A Schur complement for the spin-1/2 XXZ model on a square with a triangular roof

The bonds ⟨ij⟩ are 1–2, 1–4, 1–5, 2–3, 2–5, 3–4. H = Σ J [Δ SᵢᶻSⱼᶻ − SᵢˣSⱼˣ − SᵢʸSⱼʸ], in the sector whose total Sᶻ is N below its maximum. Enclose the lowest eigenvalue E₀ for
  (a) N = 2; J = 4 on 1–2 and 8 elsewhere; Δ = 1
  (b) N = 2; J = 4; Δ = 1/2
  (c) N = 2; J = 4; Δ = 4

Bounds, including intermediate ones, are rounded outwards (lower ones down, upper ones up). Percentages come from the rounded numbers as printed.

(a) No off-diagonal element is positive, so by Perron–Frobenius some ground state is nonnegative and has every symmetry. Up to the site permutation (1 2)(3 4), the amplitudes (with their weights) are ψ₁ on ↓↓↑↑↑ (1), ψ₂ on ↓↑↓↑↑ (2), ψ₃ on ↓↑↑↓↑ (2), ψ₄ on ↓↑↑↑↓ (2), ψ₅ on ↑↑↓↓↑ (1), ψ₆ on ↑↑↓↑↓ (2). The weight w counts the configurations that share an amplitude. H is symmetric for the squared norm Σ wψ², and ⟨H⟩ = Σ wψ(Hψ)/Σ wψ². On the amplitudes, H acts as
  (Hψ)₁ = −5ψ₁ − 8ψ₂ − 8ψ₄
  (Hψ)₂ = −4ψ₁ − 7ψ₂ − 6ψ₃ − 4ψ₅ − 4ψ₆
  (Hψ)₃ = −6ψ₂ + ψ₃ − 4ψ₆
  (Hψ)₄ = −4ψ₁ − ψ₄ − 4ψ₆
  (Hψ)₅ = −8ψ₂ + 3ψ₅
  (Hψ)₆ = −4ψ₂ − 4ψ₃ − 4ψ₄ − 9ψ₆

Single out ψ₆, which has the lowest diagonal entry. Call its index a, and write Hₐₖ for the coefficient of ψₖ in (Hψ)ₐ. The block Q of the other amplitudes has no positive off-diagonal element. So for any positive vector u, it exceeds the diagonal matrix of the ratios dₖ = (Qu)ₖ/uₖ by a sum of squares. Eliminating those amplitudes then proves H ≥ E, if E is below every dₖ and Σₖ HₐₖHₖₐ/(dₖ − E) ≤ Hₐₐ − E. With u = (9, 10, 5, 4, 4) the ratios are −157/9, −76/5, −11, −10, −17, and E = −18.3 passes:
  16/(−76/5 + 18.3) + 16/(−11 + 18.3) + 16/(−10 + 18.3) ≤ 9.2808 ≤ −9 + 18.3 = 9.3.

For an upper bound, ψ = (10, 12, 6, 5, 5, 10) has Hψ = (−186, −220, −106, −85, −81, −182) and ⟨H⟩ = (−1860 − 5280 − 1272 − 850 − 405 − 3640)/(100 + 288 + 72 + 50 + 25 + 200) = −1901/105 ≤ −18.1047. Second-order perturbation theory, Hₐₐ − Σₖ HₐₖHₖₐ/(Hₖₖ − Hₐₐ), gives −9 − 8 − 8/5 − 2 = −20.6, provably too low.

Hence −18.3 ≤ E₀ ≤ −18.1047, a gap of 1.8% of the trial energy's depth below the best unsymmetrized configuration (at −7). Numerically (uncertified) E₀ ≈ −18.1176, so the lower bound has 93% of the slack.

(b) Now
  (Hψ)₁ = −ψ₁ − 4ψ₂ − 4ψ₄
  (Hψ)₂ = −2ψ₁ − 2ψ₂ − 4ψ₃ − 2ψ₅ − 2ψ₆
  (Hψ)₃ = −4ψ₂ − 2ψ₆
  (Hψ)₄ = −2ψ₁ − 2ψ₄ − 2ψ₆
  (Hψ)₅ = −4ψ₂ + ψ₅
  (Hψ)₆ = −2ψ₂ − 2ψ₃ − 2ψ₄ − 3ψ₆

Single out ψ₆. With u = (30, 38, 25, 18, 16) the ratios are −127/15, −134/19, −152/25, −16/3, −17/2, and E = −8.55 passes:
  4/(−134/19 + 8.55) + 4/(−152/25 + 8.55) + 4/(−16/3 + 8.55) ≤ 5.5344 ≤ −3 + 8.55 = 5.55.

For an upper bound, ψ = (7, 9, 6, 4, 4, 7) has Hψ = (−59, −78, −50, −36, −32, −59) and ⟨H⟩ = (−413 − 1404 − 600 − 288 − 128 − 826)/(49 + 162 + 72 + 32 + 16 + 98) = −3659/429 ≤ −8.5291. Second-order perturbation theory gives −3 − 4 − 4/3 − 4 ≈ −12.333, provably too low.

Hence −8.55 ≤ E₀ ≤ −8.5291, a gap of 0.32% of the trial energy's depth below the best unsymmetrized configuration (at −2). Numerically E₀ ≈ −8.5338, so the lower bound has 78% of the slack.

(c) Now
  (Hψ)₁ = −8ψ₁ − 4ψ₂ − 4ψ₄
  (Hψ)₂ = −2ψ₁ − 16ψ₂ − 4ψ₃ − 2ψ₅ − 2ψ₆
  (Hψ)₃ = −4ψ₂ − 2ψ₆
  (Hψ)₄ = −2ψ₁ − 2ψ₄ − 2ψ₆
  (Hψ)₅ = −4ψ₂ + 8ψ₅
  (Hψ)₆ = −2ψ₂ − 2ψ₃ − 2ψ₄ − 10ψ₆

Single out ψ₂. With u = (1, …, 1) the ratios are −12, −2, −6, 8, −14, and E = −19.14 passes:
  8/(−12 + 19.14) + 16/(−2 + 19.14) + 8/(8 + 19.14) + 4/(−14 + 19.14) ≤ 3.1270 ≤ −16 + 19.14 = 3.14.

With u = (6, 3, 2, 2, 4) the ratios are −28/3, −8/3, −12, 8, −25/2, and E = −18.78 passes:
  8/(−28/3 + 18.78) + 16/(−8/3 + 18.78) + 8/(8 + 18.78) + 4/(−25/2 + 18.78) ≤ 2.7755 ≤ −16 + 18.78 = 2.78.

For an upper bound, ψ = (5, 13, 3, 1, 2, 4) has Hψ = (−96, −242, −60, −20, −36, −74) and ⟨H⟩ = (−480 − 6292 − 360 − 40 − 72 − 592)/(25 + 338 + 18 + 2 + 4 + 32) = −7836/419 ≤ −18.7016. Second-order perturbation theory gives −16 − 1 − 1 − 1/3 − 2/3 = −19, provably too low.

Hence −18.78 ≤ E₀ ≤ −18.7016, a gap of 2.9% of the trial energy's depth below the best unsymmetrized configuration (at −16). Numerically E₀ ≈ −18.7080, so the lower bound has 92% of the slack.